A nuclear rotor with two frozen quasiparticles at spin 7: bounds from sums of squares

A rigid core with rotational constants a_k = 4, 1, 4 carries a fixed angular momentum j = (11/2, 0, 9/2). Its energy is Σ a_k (S_k − j_k)², less the constant 202. On the 15 states of S = 7, with [S_x, S_y] = iS_z,
H = 4 S_x² + S_y² + 4 S_z² − 44 S_x − 36 S_z.
Bound the lowest eigenvalue E.

Bounds are rounded outwards (lower ones down, upper ones up). Gaps come from the printed numbers, unless stated otherwise.

A coherent state along the unit vector n has ⟨S_x²⟩ = 45.5 n_x² + 3.5, so ⟨H⟩ = 182 n_x² + 45.5 n_y² + 182 n_z² − 308 n_x − 252 n_z + 31.5. At n = (√0.6031, 0, 0.63), E ≤ −184.45. At the unrounded minimum the curvatures of ⟨H⟩/S are 17.85 and 56.85, so harmonic fluctuations would lower its −184.455 by (√56.85 − √17.85)²/4, to −187.202 (uncertified). With m the projection on the unrounded best n, the states m = 6 and 5 lie 37.4 and 77.7 above m = 7, and |⟨7|H|5⟩| ≈ 14.3. Mixing m ≥ 5 gives E ≤ −187.006, m ≥ 3 gives E ≤ −187.177 and m ≥ −1 gives E ≤ −187.184.

Berezin–Lieb. H is an integral over coherent-state projectors, which resolve the identity, of a function found by S_x → 8 n_x and S_x² → 8·8.5 n_x² − 4. So E is at least that function's minimum on the sphere. The function is 272 n_x² + 68 n_y² + 272 n_z² − 352 n_x − 288 n_z − 36. Adding −44.88 (n² − 1) and completing squares, E ≥ −36 + 44.88 − 176²/227.12 − 144²/227.12 ≥ −218.81.

Real squares. Adding −0.2 times the Casimir S_x² + S_y² + S_z² = 56 gives H − 11.2 = 3.8 S_x² + 0.8 S_y² + 3.8 S_z² − 44 S_x − 36 S_z. Completing each square, E ≥ 11.2 − 22²/3.8 − 18²/3.8 ≥ −201.44. Equality would need the sharp values S_x ≈ 5.79, S_y = 0 and S_z ≈ 4.74, against ΔS_y ΔS_z ≥ |⟨S_x⟩|/2 ≈ 2.895.

Complex squares are positive too, and bring in the commutators:
A = 4 S_x + 1.2 iS_y − 21.2, A†A = 16 S_x² + 1.44 S_y² − 169.6 S_x − 4.8 S_z + 449.44,
B = 4 S_z − 1.6 iS_y − 17.4, B†B = 2.56 S_y² + 16 S_z² − 6.4 S_x − 139.2 S_z + 302.76.
Then
H = 4 S_x² + S_y² + 4 S_z² − 44 S_x − 36 S_z = A†A/4 + B†B/4 − 21.2²/4 − 17.4²/4.
So E ≥ 0 − 21.2²/4 − 17.4²/4 ≥ −188.05.

Diagonalization gives E ≤ −187.18430, which is about 2.73 below the best coherent state's −184.455. Gaps are shares of that 2.73. The ground state's unrounded moments give ⟨A†A/4⟩ ≈ 0.52 and ⟨B†B/4⟩ ≈ 0.34. The best sums of squares of polynomials of degree d in the spin give these bounds, beside the (uncertified) moments of their dual solutions. Each row has its own certificate, which isn't printed, so d = 1 can beat the rounded squares above.
d | operators | E ≥ | gap | ⟨S_x²⟩ | ⟨S_y²⟩ | ⟨S_z²⟩ | ⟨S_x⟩ | ⟨S_z⟩ | time
1 | 4 | −188.03439 | 31% | 29.06 | 6.92 | 20.02 | 5.33 | 4.36 | 20 ms
2 | 9 | −187.18435 | 0.0018% | 29.64 | 5.83 | 20.53 | 5.36 | 4.39 | 60 ms
exact | – | −187.18431 | – | 29.64 | 5.83 | 20.53 | 5.36 | 4.39 | –

For other spins, with the linear terms multiplied by S/7, the energy, that scale and each method's gap are below. The row S = 7 uses the figures above, and the others unrounded ones.
S | E ≤ | scale | Berezin–Lieb | real squares | d = 1 | d = 2
7/2 | −42.87 | 1.14 | 1362% | 610% | 65% | ≤0.01%
7 | −187.18 | 2.73 | 1158% | 522% | 31% | 0.0018%
14 | −778.86 | 6.05 | 1061% | 477% | 15% | ≤0.01%
28 | −3174.06 | 12.8 | 1010% | 453% | 7.7% | ≤0.01%